Temple's bound for H₆⁵⁺ as a piece of the body-centred cubic lattice

Nuclei 1–6, each of charge 1, are fixed at (0,0,1), (0,2,1), (1,1,0), (1,1,2), (2,0,1) and (2,2,3), in units of 2/√3. An electron in ℝ³, at distances r₁, …, r₆ from them, has H = −½Δ − 1/r₁ − … − 1/r₆ in atomic units. We enclose its ground energy E from a trial function's mean ⟨H⟩ and variance σ².

Bounds are rounded outwards (lower ones down, upper ones up), and gaps come from the printed numbers. Each basis's ⟨H⟩ and Eckart's numerator are rounded up, and ρ and Eckart's denominator down.

The point group Cs makes the sites within {2,5} equivalent. The distances, which the sums use unrounded, are
site | to 1 | to 2 | to 3 | to 4 | to 5 | to 6 | others' charge/distance, summed | ⟨H⟩ in its 1s orbital
1 | 0 | 2.31 | 2 | 2 | 2.31 | 4 | 2.12 | −2.53
2 | 2.31 | 0 | 2 | 2 | 3.27 | 3.27 | 2.05 | −2.47
3 | 2 | 2 | 0 | 2.31 | 2 | 3.83 | 2.19 | −2.60
4 | 2 | 2 | 2.31 | 0 | 2 | 2 | 2.43 | −2.81
6 | 4 | 3.27 | 3.83 | 2 | 3.27 | 0 | 1.62 | −2.09

The ground state has no node, so the group leaves it unchanged, and all trial functions below are invariant too. If ρ is at most the next level of that symmetry, then ⟨(H−E)(H−ρ)⟩ ≥ 0, so E ≥ ⟨H⟩ − σ²/(ρ − ⟨H⟩) once ⟨H⟩ < ρ. Birman–Schwinger with N Sturmian shells on each of the 6 sites and a bounded tail certifies these floors under the first three such levels:
N | lowest | second | third | time
2 | −3.80 | −3.60 | −3.54 | 30 ms
4 | −3.17 | −2.58 | −2.41 | 40 ms
6 | −3.13 | −2.51 | −2.31 | 90 ms
8 | −3.13 | −2.49 | −2.29 | 0.4 s
10 | −3.118 | −2.485 | −2.284 | 2.1 s
So take ρ = −2.49.

As a first trial function u, add up
6e^(−1.2r₁²);
5e^(−1.2rᵢ²) for i = 2,5;
e^(−0.15r₃²) + 6e^(−1.2r₃²);
3e^(−0.15r₄²) + 10e^(−1.2r₄²);
−e^(−0.15r₆²) + e^(−1.2r₆²).
With T = −½Δ and V = T − H, normalized u has ⟨T⟩ = 0.573, ⟨V⟩ = 3.526, ‖Tu‖² = 1.243, 2⟨Tu,Vu⟩ = 5.543 and ⟨V²⟩ = 13.819. So ⟨H⟩ is in [−2.953, −2.952] and σ² = ‖Hu‖² − ⟨H⟩² ≈ 1.243 − 5.543 + 13.819 − 8.720, from unrounded integrals, is at most 0.799, which gives E ≥ −2.953 − 0.799/0.462 ≥ −4.69.

Now give each site Gaussians with exponents 0.03×2.5ʲ, j = 0–31 for s, 1–10 for p, 1–6 for d and 2–4 for f, and keep their combinations of that symmetry; the interval integrals take 13 s. Temple uses the Ritz vector, and Lehmann's bound is Temple's maximized over the basis, which grows in j or in angular momentum, whichever gives the smaller σ². The split is the percentage of σ² within 0.1 of a site, from 0.1 to 1, and beyond 1 (uncertified).
basis | size | ⟨H⟩ | σ² ≤ | split | Temple | Lehmann | its gap/(−E)
s, j≤3 | 20 | −3.016 | 0.603 | 31/51/18 | −4.17 | −4.09 | 34%
s, j≤6 | 35 | −3.061 | 0.392 | 59/23/18 | −3.75 | −3.67 | 20%
s, j≤10 | 55 | −3.063 | 0.180 | 30/30/40 | −3.38 | −3.32 | 8.2%
sp, j≤10 | 165 | −3.1130 | 0.0594 | 80/11/9 | −3.209 | −3.203 | 2.9%
sp, j≤15 | 190 | −3.1130 | 0.0171 | 33/37/30 | −3.141 | −3.135 | 0.71%
spd, j≤15 | 292 | −3.11516 | 0.00567 | 91/5/4 | −3.1243 | −3.1238 | 0.28%
spd, j≤20 | 317 | −3.11516 | 0.00109 | 51/26/23 | −3.1170 | −3.1167 | 0.049%
spdf, j≤20 | 386 | −3.115217 | 0.000534 | 96/2/2 | −3.11608 | −3.11606 | 0.027%
spdf, j≤25 | 411 | −3.115217 | 7.95×10⁻⁵ | 72/16/12 | −3.11535 | −3.11533 | 0.0036%
spdf, j≤31 | 441 | −3.1152174 | 3.05×10⁻⁵ | 26/42/32 | −3.115267 | −3.115254 | 0.0012%
In the last row Temple's bound is 3.05×10⁻⁵/0.625 ≈ 4.9×10⁻⁵ under ⟨H⟩, and beats the Sturmian floor −3.118.

Raising the top exponent from 2.7×10⁶ to 2.7×10⁸ divides σ² by 6.7 and lifts Temple's bound by 0.00073, while the unrounded ⟨H⟩ moves by less than 10⁻⁹. A missing cusp costs variance in proportion to (charge × ψ)² at the site. The best ψ has |ψ| = 0.28 at {1}, |ψ| = 0.23 at {2,5}, |ψ| = 0.31 at {3}, |ψ| = 0.44 at {4} and |ψ| = 0.058 at {6}, which, counting every site, predicts shares of 16%, 22%, 20%, 41% and 1%; within 0.1 of the sites, the row spdf, j≤20 has 16%, 22%, 20%, 41% and 1%.

Leaving out some of the 441 functions moves the two unrounded bounds as follows:
left out | ⟨H⟩ rises by | Lehmann falls by
j>10 | 6.3×10⁻⁶ | 0.074
exponents up to 0.075 | 7.3×10⁻⁸ | 7.5×10⁻⁷
p | 0.00097 | 0.014
d | 0.0010 | 0.0065
f | 4.8×10⁻⁵ | 0.00055
those on {1} | 0.0047 | 0.014
those on {2,5} | 0.0082 | 0.067
those on {3} | 0.0069 | 0.0071
those on {4} | 0.015 | 0.016
those on {6} | 0.00029 | 0.00060

The second level's floor from N = 2, −3.60, is under E itself and can't serve as ρ. With ρ = −2.58 from N = 4, Temple's last gap would be 5.7×10⁻⁵ in place of 4.9×10⁻⁵. Lehmann's method with two levels under ρ = −2.29 gives E ≥ −3.115245. Its floor for the second level of this symmetry, with the second Ritz value, puts that level in [−2.47975, −2.47952], which is [0.63546, 0.63573] above E. By Eckart's inequality, at most (⟨H⟩ − E)/(ρ − E) ≤ 2.8×10⁻⁵/0.625 ≤ 4.5×10⁻⁵ of the last Ritz vector's squared norm lies outside the true state. Altogether −3.115245 ≤ E ≤ −3.1152174.